A sum of squares for two coupled anharmonic coordinates

(a) A particle in two dimensions has H = −∇² + V with V = x²y²/2 + 2y⁴ + 9x² (ħ²/2m = 1). E₀ is its lowest energy. Enclose E₀ between a sum of squares and a Gaussian.
(b) As in (a), with V = x²y²/2 + 9y⁴ + 9x².

Bounds are rounded outwards (lower ones down, upper ones up). Gaps and percentages come from the rounded numbers as printed.

(a) For any real vector field W, H = ΣAᵢ†Aᵢ + U with Aᵢ = ∂ᵢ + Wᵢ and U = V + div W − |W|². So E₀ ≥ min U.

W = (3x/2, 3y/2) has div W = 3 and |W|² = 9x²/4 + 9y²/4, so
  U = x²y²/2 + 2y⁴ + 27x²/4 − 9y²/4 + 3
    = 2(y² − 9/16)² + x²y²/2 + 27x²/4 + 303/128
and E₀ ≥ 303/128 > 2.367.

W = (3x, 4y/3) has div W = 13/3 and |W|² = 9x² + 16y²/9, so
  U = x²y²/2 + 2y⁴ − 16y²/9 + 13/3
    = 2(y² − 4/9)² + x²y²/2 + 319/81
and E₀ ≥ 319/81 > 3.938.

Upper bound. Let ψ² be Gaussian with variances (α, β) and mean 0, so that its kinetic energy is 1/(4α) + 1/(4β). Here ⟨V⟩ = αβ/2 + 6β² + 9α. With α = 1/6 and β = 1/4, E₀ ≤ (3/2 + 1) + (1/48 + 3/8 + 3/2) = 211/48 < 4.396.

So 3.938 ≤ E₀ ≤ 4.396, a gap of 11% of the zero-point energy. Numerically (uncertified) E₀ ≈ 4.3596. On the same scale the lower bounds 2.367 and 3.938 miss it by 46% and 9.7%, and the upper by 0.83%.

(b) W = (5x/2, 5y/2) has div W = 5 and |W|² = 25x²/4 + 25y²/4, so
  U = x²y²/2 + 9y⁴ + 11x²/4 − 25y²/4 + 5
    = 9(y² − 25/72)² + x²y²/2 + 11x²/4 + 2255/576
and E₀ ≥ 2255/576 > 3.914.

W = (3x, 2y) has div W = 5 and |W|² = 9x² + 4y², so
  U = x²y²/2 + 9y⁴ − 4y² + 5
    = 9(y² − 2/9)² + x²y²/2 + 41/9
and E₀ ≥ 41/9 > 4.555.

Upper bound. Here ⟨V⟩ = αβ/2 + 27β² + 9α. With α = 1/6 and β = 1/6, E₀ ≤ (3/2 + 3/2) + (1/72 + 3/4 + 3/2) = 379/72 < 5.264.

So 4.555 ≤ E₀ ≤ 5.264, a gap of 14% of the zero-point energy. Numerically (uncertified) E₀ ≈ 5.2201. On the same scale the lower bounds 3.914 and 4.555 miss it by 25% and 13%, and the upper by 0.84%.